N-representability conditions along a potential curve: starting from 8 electrons in 6 orbitals of the molecule CH₅NOS (SMILES CSNO)

We compare three geometries.
A. The molecule CH₅NOS (SMILES CSNO). Bond lengths in Å: C–S 1.82; S–N 1.72.
B. The molecule CH₅NOS, with its C–S bond stretched from 1.82 to 3.15 Å. Bond lengths in Å: S–N 1.72.
C. The molecule CH₅NOS, with its C–S bond stretched from 1.82 to 4.75 Å. Bond lengths in Å: S–N 1.72.

We keep 8 electrons in 6 atom-centred combinations of RHF/6-31G* orbitals, and freeze the other 34. They are 1 = sp(S→N), 2 = sp(N→S), 3 = sp(N), 4 = p(S), 5 = sp(C→S), 6 = sp(S→C). At B, 5 = p(C→S) and 6 = p(S→C). At C, 5 = p(C→S) and 6 = p(S→C).

H = Σ h_pq E_pq + ½ Σ (pq|rs)(E_pq E_rs − δ_qr E_ps), where E_pq = a_p†a_q + b_p†b_q, and a and b annihilate up and down electrons. Our bounds are for this finite model, defined by these rounded integrals, with h_pq = h_qp, (pq|rs) = (qp|rs) = (rs|pq) and all others zero. Repulsion integrals under 5 were replaced by their mean field. All energies are in millihartree. H leaves out the nuclear repulsion and the frozen electrons' energy, which change with the geometry, so only the gaps can be compared between geometries. Each integral is given at A/B/C.
h11 = −3200/−3052/−2994, h22 = −3674/−3616/−3567, h33 = −3331/−3252/−3211, h44 = −2884/−2731/−2678, h55 = −2561/−1621/−1188, h66 = −3132/−2716/−2604, h12 = −433/−435/−436, h13 = −69/−57/−64, h14 = −3/−3/−3, h15 = −28/6/6, h16 = −208/−66/−19, h23 = −256/−238/−240, h24 = −4/−4/−4, h25 = −11/14/13, h26 = −60/−21/1, h34 = 26/16/6, h35 = −10/12/16, h36 = −59/−88/−105, h45 = −3/−4/−2, h46 = −1/−1/1, h56 = −403/−42/−12
(11|11) = 569/563/561, (11|22) = 438/437/435, (11|33) = 328/327/326, (11|44) = 449/447/445, (11|55) = 305/181/118, (11|66) = 484/438/434, (22|22) = 889/895/894, (22|33) = 636/640/639, (22|44) = 320/321/321, (22|55) = 238/161/113, (22|66) = 327/311/309, (33|33) = 759/766/770, (33|44) = 262/261/261, (33|55) = 226/163/117, (33|66) = 272/260/257, (44|44) = 469/467/464, (44|55) = 303/181/118, (44|66) = 456/411/405, (55|55) = 739/588/572, (55|66) = 416/217/130, (66|66) = 602/465/447
(12|12) = 19/19/19, (13|13) = 6/6/6, (14|14) = 37/37/37, (16|16) = 46/35/34, (23|23) = 56/56/56, (46|46) = 41/27/25, (56|56) = 17/5/0
(11|12) = 36/36/36, (11|13) = −15/−16/−16, (11|16) = 22/0/0, (11|23) = 22/21/23, (11|36) = 0/8/10, (11|56) = 6/−8/−6, (22|12) = 25/25/25, (22|13) = 7/5/5, (22|16) = 29/8/0, (22|23) = 39/39/41, (22|25) = 0/−5/−5, (22|34) = −5/0/0, (22|35) = 8/5/7, (22|36) = 7/8/10, (33|13) = 26/25/24, (33|16) = 27/14/9, (33|23) = 27/29/30, (33|25) = 5/0/0, (33|35) = 9/0/0, (33|56) = 5/0/0, (44|12) = 11/11/11, (44|13) = −12/−13/−13, (44|16) = 8/0/0, (44|23) = 16/15/16, (44|56) = 9/−6/0, (55|15) = −6/0/0, (55|16) = 17/6/0, (55|23) = 18/8/0, (55|35) = −6/0/6, (55|36) = −8/0/0, (55|56) = 24/−10/−12, (66|12) = 9/9/10, (66|13) = −8/−10/−12, (66|16) = 24/9/0, (66|23) = 23/17/15, (66|36) = −12/0/0, (66|56) = 36/0/−5
(12|16) = 8/0/0, (12|23) = 6/5/5, (12|36) = 0/0/5, (13|16) = 6/7/7, (14|46) = 11/0/0, (16|23) = 10/10/9, (16|56) = 6/0/0

We want one set of conditions that bounds the energy E of the lowest singlet well at all three geometries. Which are needed where? The variational 2-RDM (two-electron reduced density matrix) lower bound, or bootstrap, is a semidefinite program. Its unknowns are the one- and two-body moments (expectation values), and it minimizes ⟨H⟩ under conditions that the true state meets. The moments that it finds, the minimizer, need not be those of any state. They can be taken real, and averaged over spin rotations. We start with the sum rules ⟨N⟩ = 8, ⟨E_pq N⟩ = 8⟨E_pq⟩ and ⟨S²⟩ = 0, and with ⟨O†O⟩ ≥ 0 for every O that removes two electrons (the P condition), adds two (Q) or moves one (G). At each step we try further conditions, going on to larger ones, up to a limit, if none gains much. We shortlist them by their results, and from that list keep the cheapest that lowers the largest gap at least two thirds as much as the best.

For orbital 1, say, α1 = a1†a1, β1 = b1†b1, α1′ = 1 − α1, n1 = E11, m1 = 2 − n1, q1 = n1 − 1, S1 is its spin, and z1 and s1 project on zero and single occupation. Numbers are computed in floating point unless they are called proved. Proved bounds are rounded outwards. Unproved energies and gains can be off by 1 in their last digit, as we round them so that they add up. Working uses the printed numbers, an expectation value given without working uses the unrounded moments, and a 0 may be a small number rounded.

The upper bounds come from trial states. Their main configurations are given as the number of electrons in each orbital, with their weights rounded down.
At A, the lowest singlet eigenvector is at −15869.707, with 112211 33.2%, 022211 17.5%, 112220 11.5%, 112202 11.3%, 202211 7.0%, 022202 6.6%.
At B, the lowest singlet eigenvector is at −14280.651, with 112211 44.5%, 022211 22.3%, 202211 9.9%, 112202 6.1%, 021212 3.6%, 022202 3.5%.
At C, the lowest singlet eigenvector is at −13850.930, with 112211 48.8%, 022211 24.4%, 202211 10.9%, 021212 5.4%, 111212 5.2%, 112202 1.1%.

Step 1. P, Q and G leave gaps of 1.102, 1.662 and 1.623.

We look at A. We show a few of the moments, rounded, in units of 10⁻⁴. We mostly pick ones that differ a lot from the trial state's, or that a test below depends on.
moment | meaning | trial state | minimizer
m4 | holes in p(S) | 16 | 23
S1·S5 | spin correlation of sp(S→N) and sp(C→S) | −86 | −169
S1·S6 | spin correlation of sp(S→N) and sp(S→C) | 73 | 158
S2·S5 | spin correlation of sp(N→S) and sp(C→S) | 58 | 140
S2·S6 | spin correlation of sp(N→S) and sp(S→C) | −88 | −172
E14² | a pair from p(S) to sp(S→N) | −235 | −281
E64² | a pair from p(S) to sp(S→C) | −152 | −185
Against the trial state, the minimizer changes the terms of H that move no electrons by −1.82. Among the others, it saves most on moving a pair from p(S) to sp(S→N) (−0.17), then a pair from p(S) to sp(S→C) (−0.14), then an electron from sp(N) to sp(N→S) (−0.13).

We look at B. The unit is now 10⁻⁵.
moment | meaning | trial state | minimizer
z4 | p(S) empty | 62 | 161
S1·S5 | spin correlation of sp(S→N) and p(C→S) | −1387 | −3123
S1·S6 | spin correlation of sp(S→N) and p(S→C) | 1468 | 3170
S2·S5 | spin correlation of sp(N→S) and p(C→S) | 1260 | 2917
E14² | a pair from p(S) to sp(S→N) | −2600 | −4043
Against the trial state, the minimizer changes the terms of H that move no electrons by −2.32. Among the others, it saves most on moving a pair from p(S) to sp(S→N) (−0.53), then a pair from sp(N) to sp(N→S) (−0.31), then an electron from sp(N) to sp(N→S) (−0.29).

To find the numbered tests, we scan thousands of simple inequalities at the minimizer, and pick a few that it breaks, favouring short ones with a large estimated gain.

(1) The spin of p(C→S) can couple to p(S) only while that holds one electron, and S4·S5 is −¾ in a singlet and ¼ in a triplet. So S4·S5 ≥ −¾ s4.
⟨¾ s4 + S4·S5⟩ = ¾(156) + (−174) = −57, which is impossible. The trial state gives 0.7.

Erdahl's T2 condition is ⟨O†O + OO†⟩ ≥ 0 for any sum O of products of a creator followed by two annihilators. The three-body terms cancel.
(2) This tests the amplitude for moving two electrons from sp(N→S) and p(C→S) to sp(S→N) and p(S→C) with the T2 operators u = a6†a1a2, v = b6†b1a2 and w = b5†a1b1, writing (u,v) for ⟨u†v + vu†⟩.
(u,u) = ⟨α1α2α6′ + α1′α2′α6⟩ = ⟨α6 + α1α2 − α1α6 − α2α6⟩ = 57583 + 249 − 23897 − 33852 = 83
(v,v) = ⟨β1α2β6′ + β1′α2′β6⟩ = ⟨β6 + β1α2 − β1β6 − α2β6⟩ = 57583 + 28620 − 23897 − 35983 = 26323
(w,w) = ⟨α1β1β5′ + α1′β1′β5⟩ = ⟨β5 + α1β1 − α1β5 − β1β5⟩ = 46704 + 12326 − 20312 − 18231 = 20487
(u,v) = ⟨a1†b6†b1a6⟩ = −2113
(u,w) = ⟨a6†b1†b5a2⟩ = −649
(v,w) = ⟨a1†b6†b5a2⟩ = 14994
For O = 20u + 2v − w, (O,O) = 400(83) + 4(26323) + 20487 + 80(−2113) − 40(−649) − 4(14994) = −44077, which is impossible. The trial state gives 58794. Mixing in 44077/102871 ≈ 43% of the trial state would repair it, so alone it can close at most that much of the gap.

We look at C. The unit is now 10⁻⁴.
moment | meaning | trial state | minimizer
z4 | p(S) empty | 6 | 15
S1·S5 | spin correlation of sp(S→N) and p(C→S) | −162 | −370
S2·S5 | spin correlation of sp(N→S) and p(C→S) | 92 | 296
S4·S5 | spin correlation of p(S) and p(C→S) | −1 | −12
E14² | a pair from p(S) to sp(S→N) | −276 | −430
Against the trial state, the minimizer changes the terms of H that move no electrons by −2.40. Among the others, it saves most on moving a pair from p(S) to sp(S→N) (−0.57), then a pair from sp(N) to sp(N→S) (−0.29).

(3) The spin of p(S) can't pair fully with p(C→S) and p(S→C) at once. They have spin j ≤ 1, and its product with a spin ½ is at least −(j + 1)/2. So S4·(S5 + S6) ≥ −s4.
⟨s4 + S4·S5 + S4·S6⟩ = 7 + (−12) + 0 = −5, which is impossible. The trial state gives 0.4.

T1 is like T2, but for products of three annihilators. T2′ extends T2 by letting each of its two squares add its own single annihilators, on any of the same orbitals, to O. Braces limit O to some orbitals. Three sets in braces give the orbitals for each of O's three factors. Doublet or quartet limits O to that spin. We can ask that a few orbitals have a positive reduced density matrix, with only the electron numbers and spins that the other orbitals can complete. Its higher moments are new unknowns, shared with any other condition on those orbitals.
A condition's cost is its number of Lagrange multipliers: one for an equation or inequality, and r(r + 1)/2 for each spin block with r rows, which makes 2034 for P, Q and G. Its gain is the rise in the bound when we add it and solve again.
To search for good orbitals for a type of condition, we estimate the gains of many choices at one geometry, solve with up to three of the most promising, and list the best at that geometry. Other candidates may just take the orbitals of a numbered test. In all we solve with 18 conditions, and list 9.
condition | cost | gain at A | gain at B | gain at C | largest gap
(2) alone | 1 | 0.000 | 0.096 | 0.000 | 1.623
(3) alone | 1 | 0.000 | 0.004 | 0.030 | 1.658
density matrix of {4,5} | 15 | 0.000 | 0.043 | 0.042 | 1.619
(1) for every choice of orbitals | 30 | 0.000 | 0.043 | 0.041 | 1.619
T2′ on {4,5} | 81 | 0.000 | 0.043 | 0.042 | 1.619
density matrix of {1,2,6} | 91 | 0.525 | 0.643 | 0.667 | 1.019
doublet T1 on {2,5}{1,2,5}{2,3,5,6} | 253 | 0.192 | 0.230 | 0.241 | 1.432
T2′ on {2,5}†{1,5}{5,6} | 274 | 0.110 | 0.000 | 0.000 | 1.662
T2′ on {5,6}†{1,2}{2,5} | 274 | 0.014 | 0.242 | 0.219 | 1.420
We keep the density matrix of {1,2,6}, and the gaps become 0.577, 1.019 and 0.956.

Step 2. The largest gap is at B.
moment | meaning | trial state | minimizer
q6 | excess electrons in p(S→C) | 1508 | 1541
z4 | p(S) empty | 6 | 15
S1·S6 | spin correlation of sp(S→N) and p(S→C) | 147 | 167
S2·S6 | spin correlation of sp(N→S) and p(S→C) | −153 | −173
E23 | an electron from sp(N) to sp(N→S) | 199 | 224

(4) X = q5 + q6, the electrons in p(C→S) and p(S→C) less 2, takes integer values, so X² ≥ X.
⟨X⟩ = ⟨q5 + q6⟩ = −660 + 1541 = 881
⟨X²⟩ = ⟨2 − s5 − s6 + 2 q5q6⟩ = 20000 − 8468 − 7762 + 2(−1449) = 872
⟨½X(X − 1)⟩ = ½(872) − ½(881) = −4.5, which is impossible. The trial state gives 5.1. So alone it can close at most 4.5/9.6 ≈ 47% of the gap.

(5) W = 3 S4·S5 − 2 S1·S4 vanishes unless p(S) has an unpaired electron. If only orbital 5 has one too, W ≥ −9/4, and if only 1 has, W ≥ −½. If both have, W is ¼ in the quartet and −¼ ± ½√19 in the doublets. So, rounding down, W ≥ −(5/2) s4.
⟨(5/2) s4 + 3 S4·S5 − 2 S1·S4⟩ = (5/2)(16) + 3(−17) − 2(2) = −15, which is impossible. The trial state gives 3.1. So alone it can close at most 15/18.1 ≈ 83% of the gap.

We solve with 26 conditions, and list 12. From a long list like this one we also drop some at random, but never the best of all at that geometry.
condition | cost | gain at A | gain at B | gain at C | largest gap
(5) alone | 1 | 0.000 | 0.028 | 0.058 | 0.991
(4) alone | 1 | 0.000 | 0.011 | 0.000 | 1.008
T1 on {4,5,6} | 37 | 0.000 | 0.038 | 0.000 | 0.981
doublet T1 on {5}{5,6}{1,3,4,6} | 66 | 0.000 | 0.062 | 0.027 | 0.957
doublet T2 on {1,2,3}†{5,6}{5,6} | 78 | 0.000 | 0.012 | 0.000 | 1.007
T2′ on {4,5} | 81 | 0.001 | 0.034 | 0.057 | 0.985
density matrix of {1,4,5} | 91 | 0.019 | 0.042 | 0.074 | 0.977
doublet T1 on {1,2,5,6} | 210 | 0.065 | 0.058 | 0.011 | 0.961
T1 on {1,4,5,6} | 220 | 0.049 | 0.064 | 0.004 | 0.955
density matrices of {1,4,5}, {3,4,5} and {4,5,6} | 273 | 0.041 | 0.129 | 0.082 | 0.890
density matrix of {1,2,5,6} | 507 | 0.453 | 0.493 | 0.454 | 0.526
quartet T2 on {1,2,3,4,5,6}†{1,5,6}{2,5,6} | 666 | 0.264 | 0.255 | 0.181 | 0.775
We keep the density matrix of {1,2,5,6}, and the gaps become 0.124, 0.526 and 0.502.

Step 3. The largest gap is at B.
moment | meaning | trial state | minimizer
m4 | holes in p(S) | 25 | 48
z4 | p(S) empty | 6 | 12
S4·S5 | spin correlation of p(S) and p(C→S) | −10 | −22
E63 | an electron from sp(N) to p(S→C) | 2576 | 2587
E14² | a pair from p(S) to sp(S→N) | −260 | −339

(6) This tests the amplitude for moving an electron from sp(S→N) to p(C→S) with the T2 operators u = b4†a4a5 and v = b4†a1a4.
(u,u) = ⟨α4β4′α5 + α4′β4α5′⟩ = ⟨α4′ − α4′β4′ − α4′α5 + β4′α5⟩ = 24 − 12 − 21 + 6 = −3, which is already impossible
(v,v) = ⟨α1α4β4′ + α1′α4′β4⟩ = ⟨α4′ − α1α4′ + α1β4′ − α4′β4′⟩ = 24 − 16 + 17 − 12 = 13
(u,v) = ⟨a5†a1α4′ − a5†a1β4′⟩ = 1 − (−1) = 2
For O = 9u − v, (O,O) = 81(−3) + 13 − 18(2) = −266, which is impossible. The trial state gives 8.3.

(7) W = S4·S5 − S3·S4 vanishes unless p(S) has an unpaired electron. If only orbital 5 has one too, W ≥ −¾, and if only 3 has, W ≥ −¼. If both have, W is 0 in the quartet and ±½√3 in the doublets. So, rounding down, W ≥ −⅞ s4.
⟨⅞ s4 + S4·S5 − S3·S4⟩ = ⅞(24) + (−22) − 4 = −5, which is impossible. The trial state gives 1.7.

We solve with 26 conditions, and list 11.
condition | cost | gain at A | gain at B | gain at C | largest gap
(6) with any coefficients | 3 | 0.001 | 0.044 | 0.057 | 0.482
T2 on {4}†{4}{1,5} | 13 | 0.001 | 0.044 | 0.057 | 0.482
density matrix of {3,4,5} | 91 | 0.022 | 0.077 | 0.072 | 0.449
(7) for every choice of orbitals | 120 | 0.002 | 0.028 | 0.060 | 0.498
T1 on {1,2,3,4} | 220 | 0.002 | 0.016 | 0.008 | 0.510
density matrix of {3,4,5,6} | 507 | 0.039 | 0.142 | 0.125 | 0.384
T2′ on {3,4,5} | 606 | 0.003 | 0.056 | 0.068 | 0.470
density matrices of {1,3,4,5} and {3,4,5,6} | 1014 | 0.054 | 0.190 | 0.179 | 0.336
doublet T1 | 2485 | 0.052 | 0.213 | 0.146 | 0.356
all of T1 | 2695 | 0.052 | 0.213 | 0.146 | 0.356
quartet T2 on {1,2,3,5,6}†{1,3,4,5,6}{2,3,4,5,6} | 2850 | 0.059 | 0.206 | 0.185 | 0.320
We keep the density matrix of {3,4,5,6}, and the gaps become 0.085, 0.384 and 0.377.

Step 4. The largest gap is at B.
moment | meaning | trial state | minimizer
m4 | holes in p(S) | 25 | 41
m4q6 | holes in p(S) times excess electrons in p(S→C) | 17 | 38
S4·S5 | spin correlation of p(S) and p(C→S) | −10 | −17
E13 | an electron from sp(N) to sp(S→N) | −133 | −125
E14² | a pair from p(S) to sp(S→N) | −260 | −306

We solve with 8 conditions, and list 6.
condition | cost | gain at A | gain at B | gain at C | largest gap
doublet T2 on {2,3,5,6}†{5,6}{1,3,5,6} | 1176 | 0.000 | 0.005 | 0.001 | 0.379
doublet T1 | 2485 | 0.021 | 0.125 | 0.075 | 0.302
all of T1 | 2695 | 0.021 | 0.125 | 0.075 | 0.302
T2′ on {1,2,3,6} | 2928 | 0.015 | 0.040 | 0.024 | 0.353
T2′ on {1,2,3,5,6}†{1,2,3,5}{1,2,3,5,6} | 9790 | 0.064 | 0.202 | 0.222 | 0.182
T2′ on {1,2,3,5,6} | 10455 | 0.065 | 0.208 | 0.229 | 0.176
We keep T2′ on {1,2,3,5,6}†{1,2,3,5}{1,2,3,5,6}, and the gaps become 0.021, 0.182 and 0.155.

The non-parallelity error, the largest gap less the smallest, has gone from 0.560 to 0.161. For comparison, P, Q and G would leave 0.378, 0.773 and 0.803 with all of T1 at a cost of 2695, or 0.002, 0.024 and 0.032 with all of T2′ at a cost of 30201.

For the conditions that we kept, the Lagrange multipliers write H as a constant plus terms with nonnegative expectation values (a sum-of-squares certificate, too long to print). Rounding them and the trial states, checking in exact arithmetic and rounding the result outwards proves −15869.729 ≤ E(A) ≤ −15869.706, −14280.834 ≤ E(B) ≤ −14280.650 and −13851.086 ≤ E(C) ≤ −13850.930.
Evaluating the certificate in the trial state shows where the remaining gap at B is, rounded so as to add up: 0.031 in P, 0.015 in Q, 0.029 in G, 0.008 in the density matrix of {1,2,5,6}, 0.021 in the density matrix of {3,4,5,6} and 0.078 in T2′ on {1,2,3,5,6}†{1,2,3,5}{1,2,3,5,6}. The other condition has under 0.001.